N-representability conditions beyond T1 and T2: 6 electrons in 6 orbitals of the benzenium ion with its C6–H12 and C6–H13 bonds stretched to 1.95 Å

The benzenium ion (C₆H₇⁺, SMILES C1=C[CH+]C=CC1, with its heavy atoms numbered from the left), with its C6–H12 and C6–H13 bonds stretched from 1.10 to 1.95 Å. Bond lengths in Å: C1–C2 1.37; C2–C3 1.40. We keep 6 electrons in 6 localized RHF/6-31G orbitals, and freeze the other 36. Filled in the mean field: 1 = σ(C6–H12), 2 = σ(C6–H13), 3 = π(C1–C2–C3). Empty: 4 = π*(C1–C2), 5 = σ*(C6–H12), 6 = σ*(C6–H13).

H = Σ h_pq E_pq + ½ Σ (pq|rs)(E_pq E_rs − δ_qr E_ps), where E_pq = a_p†a_q + b_p†b_q, and a and b annihilate up and down electrons. Our bounds are for this finite model, defined by these rounded integrals, with h_pq = h_qp, (pq|rs) = (qp|rs) = (rs|pq) and all others zero. Repulsion integrals under 15 were replaced by their mean field. All energies are in millihartree.
h11 = −2077, h22 = −2077, h33 = −1790, h44 = −1597, h55 = −1801, h66 = −1801, h12 = −37, h13 = −34, h15 = −255, h16 = −17, h23 = 34, h25 = −17, h26 = −255, h34 = −107, h35 = −17, h36 = 17, h45 = 18, h46 = −18, h56 = 6
(11|11) = 444, (11|22) = 307, (11|33) = 197, (11|44) = 250, (11|55) = 456, (11|66) = 297, (22|22) = 444, (22|33) = 197, (22|44) = 250, (22|55) = 297, (22|66) = 456, (33|33) = 402, (33|44) = 394, (33|55) = 183, (33|66) = 183, (44|44) = 471, (44|55) = 232, (44|66) = 232, (55|55) = 520, (55|66) = 291, (66|66) = 520
(12|12) = 18, (14|14) = 19, (15|15) = 152, (24|24) = 19, (26|26) = 152, (34|34) = 99
(11|12) = 21, (11|14) = −42, (11|15) = 17, (11|16) = 17, (11|26) = 84, (11|34) = 34, (11|35) = 16, (11|45) = −19, (11|46) = 20, (22|12) = 21, (22|15) = 84, (22|24) = 42, (22|25) = 17, (22|26) = 17, (22|34) = 34, (22|36) = −16, (22|45) = −20, (22|46) = 19, (33|12) = −16, (33|14) = 29, (33|15) = 35, (33|24) = −29, (33|26) = 35, (33|34) = −29, (33|35) = −15, (33|36) = 15, (44|12) = −16, (44|13) = 29, (44|14) = 37, (44|15) = 54, (44|23) = −29, (44|24) = −37, (44|26) = 54, (44|34) = 44, (55|12) = 23, (55|14) = −47, (55|15) = −34, (55|16) = 19, (55|24) = 16, (55|26) = 85, (55|34) = 29, (55|35) = 21, (55|46) = 21, (66|12) = 23, (66|14) = −16, (66|15) = 85, (66|24) = 47, (66|25) = 19, (66|26) = −34, (66|34) = 29, (66|36) = −21, (66|45) = −21
(13|34) = 17, (15|26) = 48, (15|45) = −30, (23|34) = −17, (26|46) = 30

We want a narrow window on the energy E of the lowest singlet. What should we reach for if even the three-index conditions T1 and T2 aren't enough? The variational 2-RDM (two-electron reduced density matrix) lower bound, or bootstrap, is a semidefinite program. Its unknowns are the one- and two-body moments (expectation values), and it minimizes ⟨H⟩ under conditions that the true state meets. The moments that it finds, the minimizer, need not be those of any state. They can be taken real, and averaged over spin rotations. We start with the sum rules ⟨N⟩ = 6, ⟨E_pq N⟩ = 6⟨E_pq⟩ and ⟨S²⟩ = 0, and with ⟨O†O⟩ ≥ 0 for every O that removes two electrons (the P condition), adds two (Q) or moves one (G). Once we have added the three-index conditions, we set a target for the gap. At each step we try several further conditions, and keep the cheapest that meets the target, or else the cheapest that gains at least three quarters as much as the best.

For orbital 1, say, α1 = a1†a1, β1 = b1†b1, α1′ = 1 − α1, n1 = E11, m1 = 2 − n1, S1 is its spin, and d1 projects on double occupation. A configuration lists the number of electrons in each orbital. The upper bound comes from a trial state, here the lowest singlet eigenvector, at −7925.603. Its main configurations, with their weights rounded down, are 222000 85.8%, 022020 5.3%, 202002 5.3%, 220200 1.5%, 002022 0.42%, 112011 0.30%. Numbers are computed in floating point unless they are called proved. Proved bounds are rounded outwards. Unproved energies and gains can be off by 1 in their last digit, as we round them so that they add up. Working uses the printed numbers, an expectation value given without working uses the unrounded moments, and a 0 may be a small number rounded.

P, Q and G give −7933.613, which leaves a gap of 8.010. We show a few of the moments, rounded, in units of 10⁻⁴. We mostly pick ones that differ a lot from the trial state's, or that a test below depends on.
moment | meaning | trial state | minimizer
d4 | π*(C1–C2) doubly occupied | 178 | 246
m1n6 | holes in σ(C6–H12) times electrons in σ*(C6–H13) | 216 | 882
m2n6 | holes in σ(C6–H13) times electrons in σ*(C6–H13) | 2447 | 2745
m3n5 | holes in π(C1–C2–C3) times electrons in σ*(C6–H12) | 74 | 722
m3n6 | holes in π(C1–C2–C3) times electrons in σ*(C6–H13) | 74 | 722
E41n6 | an electron from σ(C6–H12) to π*(C1–C2), times electrons in σ*(C6–H13) | 32 | 634
E51E62 | electrons from σ(C6–H12) to σ*(C6–H12) and from σ(C6–H13) to σ*(C6–H13) | −1126 | −1577
Against the trial state, the minimizer changes the terms of H that move no electrons by +17.04. Among the others, it saves most on moving two electrons from σ(C6–H12) and σ(C6–H13) to σ*(C6–H12) and σ*(C6–H13) (−4.33), then an electron from σ(C6–H12) to π*(C1–C2) (−3.18), then an electron from σ(C6–H13) to π*(C1–C2) (−3.18).
With K = n4 + n5 + n6 electrons excited, ⟨K(K − 1)⟩/⟨K⟩ would be 1 for double excitations alone. It is 1.17 in the trial state and 2.20 in the minimizer, whose excitations come in larger bunches.

Erdahl's T1 condition is ⟨O†O + OO†⟩ ≥ 0 for any sum O of products of three annihilators. The three-body terms cancel. T2 is like T1, but for products of a creator followed by two annihilators. The negative eigenvalues of the whole T1 matrix, over spin orbitals, add up to −4753 in those units, with most weight on products of the orbitals 125 (9%), 126 (9%), 345 (8%) and 346 (8%). Those of T2 add up to −22576, led by 1†34 (3%), 2†34 (3%), 1†35 (3%) and 2†36 (3%).

To find the numbered tests, we scan thousands of simple inequalities at the minimizer, and pick a few that it breaks, favouring short ones with a large estimated gain.

(1) This tests the amplitude for moving an electron from σ(C6–H13) to π*(C1–C2) with the T1 operators u = a1a2a6, v = a2a3a6 and w = a1a4a6, writing (u,v) for ⟨u†v + vu†⟩.
(u,u) = ⟨α1α2α6 + α1′α2′α6′⟩ = ⟨½ n6 + ¼ m1m2 − ¼ m1n6 − ¼ m2n6 + ⅓ S1·S2 + ⅓ S1·S6 + ⅓ S2·S6⟩ = ½(1448) + ¼(810) − ¼(882) − ¼(2745) + ⅓(28) + ⅓(−37) + ⅓(−43) ≈ 2.4
(v,v) = ⟨α2α3α6 + α2′α3′α6′⟩ = ⟨½ n6 + ¼ m2m3 − ¼ m2n6 − ¼ m3n6 + ⅓ S2·S3 + ⅓ S2·S6 + ⅓ S3·S6⟩ = ½(1448) + ¼(679) − ¼(2745) − ¼(722) + ⅓(5) + ⅓(−43) + ⅓(−31) = 4
(w,w) = ⟨α1α4α6 + α1′α4′α6′⟩ = ⟨½ m1 − ¼ m1n4 − ¼ m1n6 + ¼ n4n6 + ⅓ S1·S4 + ⅓ S1·S6 + ⅓ S4·S6⟩ = ½(1423) − ¼(637) − ¼(882) + ¼(616) + ⅓(−5) + ⅓(−37) + ⅓(−1) ≈ 471
(u,v) = ⟨a3†a1α2′ − a3†a1α6⟩ = ⟨⅙ E31m2 − ⅙ E31n6 + ⅙ E32E21 + ⅙ E61E36⟩ = ⅙(−12) − ⅙(24) + ⅙(9) + ⅙(−64) ≈ −15.2
(u,w) = ⟨−a4†a2α1′ + a4†a2α6⟩ = ⟨−⅙ E42m1 + ⅙ E42n6 − ⅙ E41E12 − ⅙ E62E46⟩ = −⅙(−615) + ⅙(−100) − ⅙(−219) − ⅙(−39) ≈ 129
(v,w) = ⟨a1†a4†a3a2⟩ = ⟨⅙ E12E43 − ⅙ E42E13⟩ = ⅙(24) − ⅙(−98) ≈ 20.3
For O = 4u + 2v − w, (O,O) = 16(2.4) + 4(4) + 471 + 16(−15.2) − 8(129) − 4(20.3) = −831, which is impossible. The trial state gives 637.

(2) This tests the amplitude for moving an electron from σ(C6–H12) to π*(C1–C2) with the T2 operators u = b4†b1a4, v = b2†b1a4 and w = β6a4.
(u,u) = ⟨β1α4β4′ + β1′α4′β4⟩ = ⟨½ n4 − d4 − ⅔ S1·S4⟩ = ½(526) − 246 − ⅔(−5) ≈ 20.3
(v,v) = ⟨β1β2′α4 + β1′β2α4′⟩ = ⟨½ m1 − ¼ m1m2 − ¼ m1n4 + ¼ m2n4 − ⅓ S1·S2 − ⅓ S1·S4 + ⅓ S2·S4⟩ = ½(1423) − ¼(810) − ¼(637) + ¼(637) − ⅓(28) − ⅓(−5) + ⅓(−5) ≈ 500
(w,w) = ⟨α4β6 + α4′β6⟩ = ⟨½ n6⟩ = ½(1448) = 724
(u,v) = ⟨b4†b2β1′ − b4†b2α4⟩ = ⟨−½ E42n4 + ⅙ E42m1 + ⅙ E41E12⟩ = −½(−9) + ⅙(−615) + ⅙(−219) = −134.5
(u,w) = ⟨b4†b1β6⟩ = ⟨⅙ E41n6 − ⅙ E61E46⟩ = ⅙(634) − ⅙(−260) = 149
(v,w) = ⟨b2†b1β6⟩ = ⟨⅙ E21n6 − ⅙ E61E26⟩ = ⅙(−45) − ⅙(18) = −10.5
For O = 5u + v − w, (O,O) = 25(20.3) + 500 + 724 + 10(−134.5) − 10(149) − 2(−10.5) = −1082.5, which is impossible. The trial state gives 1652.

T2′ extends T2 by letting each of its two squares add its own single annihilators, on any of the same orbitals, to O.
Adding all of T1, which costs 2695, leaves 1.987. Adding all of T2′ as well, which costs 30201, leaves 0.286.

Step 1. Together they give −7925.889, which leaves a gap of 0.286. We set a target of 0.01.
moment | meaning | trial state | minimizer
m1m3 | holes in σ(C6–H12) times holes in π(C1–C2–C3) | 56 | 46
n4n5 | electrons in π*(C1–C2) times electrons in σ*(C6–H12) | 55 | 45
n4n6 | electrons in π*(C1–C2) times electrons in σ*(C6–H13) | 55 | 45
E41 | an electron from σ(C6–H12) to π*(C1–C2) | −239 | −235
E51E62 | electrons from σ(C6–H12) to σ*(C6–H12) and from σ(C6–H13) to σ*(C6–H13) | −1126 | −1191
Against the trial state, the minimizer changes the terms of H that move no electrons by +0.720. Among the others, it saves most on moving two electrons from σ(C6–H12) and σ(C6–H13) to σ*(C6–H12) and σ*(C6–H13) (−0.631).

We can ask that a few orbitals have a positive reduced density matrix, with only the electron numbers and spins that the other orbitals can complete. Its higher moments are new unknowns, shared with any other condition on those orbitals. Three-positivity is ⟨O†O⟩ ≥ 0 for every O with terms of degree one and three, with the three-body moments as new unknowns.
A condition's cost is its number of Lagrange multipliers: one for an equation or inequality, and r(r + 1)/2 for each spin block with r rows, which makes 2034 for P, Q and G. Its least eigenvalue is that of its matrix at the current minimizer, in the moments' units, with a row for each distinct product of operators. Its gain is the rise in the bound when we add it and solve again. A density matrix has a row for each allowed state. Higher moments are chosen to make the least eigenvalue as large as possible, even where kept conditions share them.
To search for good orbitals for a type and size of condition, we find its least eigenvalue on up to 20 sets, and try those where it is lowest.
condition | cost | least eigenvalue | gain
density matrix of {2,3,4} | 105 | 0.02 | 0.000
density matrix of {1,2,3,4} | 860 | −0.02 | 0.008
density matrix of {1,2,5,6} | 860 | −0.08 | 0.049
density matrix of {3,4,5,6} | 860 | −0.01 | 0.001
density matrices of all triples | 2100 | 0.02 | 0.000
three-positivity on {1,2,5,6} | 5732 | −0.96 | 0.011
three-positivity on {1,2,3,5,6} | 21330 | −2.2 | 0.068
three-positivity on {1,2,4,5,6} | 21330 | −2.9 | 0.108
We keep three-positivity on {1,2,4,5,6}, and the gap falls to 0.178.

Step 2. The unit is now 10⁻⁵.
moment | meaning | trial state | minimizer
m1n6 | holes in σ(C6–H12) times electrons in σ*(C6–H13) | 2160 | 2397
m2n5 | holes in σ(C6–H13) times electrons in σ*(C6–H12) | 2160 | 2397
n5n6 | electrons in σ*(C6–H12) times electrons in σ*(C6–H13) | 2153 | 2392
E31 | an electron from σ(C6–H12) to π(C1–C2–C3) | 841 | 920
E51E62 | electrons from σ(C6–H12) to σ*(C6–H12) and from σ(C6–H13) to σ*(C6–H13) | −11255 | −11447

The Brillouin conditions are ⟨[H, E_pq]⟩ = 0, which holds in any eigenstate.
condition | cost | least eigenvalue | gain
Brillouin conditions | 15 | – | 0.005
density matrix of {1,3,4} | 105 | 0.40 | 0.000
density matrix of {1,2,3,4} | 860 | −0.07 | 0.008
density matrix of {1,3,4,5} | 860 | −0.03 | 0.009
density matrix of {2,3,4,6} | 860 | −0.03 | 0.009
three-positivity on {1,2,3,4} | 5732 | −0.40 | 0.001
three-positivity on {1,2,3,4,5} | 21330 | −4.0 | 0.031
three-positivity on {1,2,3,4,6} | 21330 | −4.0 | 0.031
three-positivity on {1,2,3,5,6} | 21330 | −2.5 | 0.032
We keep three-positivity on {1,2,3,5,6}, and the gap falls to 0.146.

Step 3.
moment | meaning | trial state | minimizer
m1n6 | holes in σ(C6–H12) times electrons in σ*(C6–H13) | 2160 | 2311
m2n5 | holes in σ(C6–H13) times electrons in σ*(C6–H12) | 2160 | 2311
n5n6 | electrons in σ*(C6–H12) times electrons in σ*(C6–H13) | 2153 | 2307
E43² | a pair from π(C1–C2–C3) to π*(C1–C2) | −26086 | −26154
E51E62 | electrons from σ(C6–H12) to σ*(C6–H12) and from σ(C6–H13) to σ*(C6–H13) | −11255 | −11391

condition | cost | least eigenvalue | gain
density matrix of {1,3,4} | 105 | 0.29 | 0.000
density matrix of {1,2,3,4} | 860 | −0.06 | 0.008
density matrix of {1,3,4,5} | 860 | −0.01 | 0.007
density matrix of {2,3,4,6} | 860 | −0.01 | 0.007
three-positivity on {1,2,3,4} | 5732 | −0.11 | 0.001
three-positivity on {1,2,3,4,5} | 21330 | −3.5 | 0.025
three-positivity on {1,2,3,4,6} | 21330 | −3.5 | 0.025
We keep three-positivity on {1,2,3,4,5}, and the gap falls to 0.121.

We stop here, as the program now has too many unknowns.

These three additions cost 63990, and fall short of the target. Leaving out each addition in turn would lose 0.065, 0.026 and 0.025. With our additions but without T2′, the gap would be 0.245.

For the conditions that we kept, the Lagrange multipliers write H as a constant plus terms with nonnegative expectation values (a sum-of-squares certificate, too long to print). Rounding them and the trial state, checking in exact arithmetic and rounding the result outwards proves −7925.724 ≤ E ≤ −7925.602.
Evaluating the certificate in the trial state shows where the remaining gap is, rounded so as to add up: 0.004 in Q, 0.002 in all of T1, 0.048 in all of T2′, 0.025 in three-positivity on {1,2,4,5,6}, 0.026 in three-positivity on {1,2,3,5,6} and 0.016 in three-positivity on {1,2,3,4,5}. The other conditions have under 0.001 each.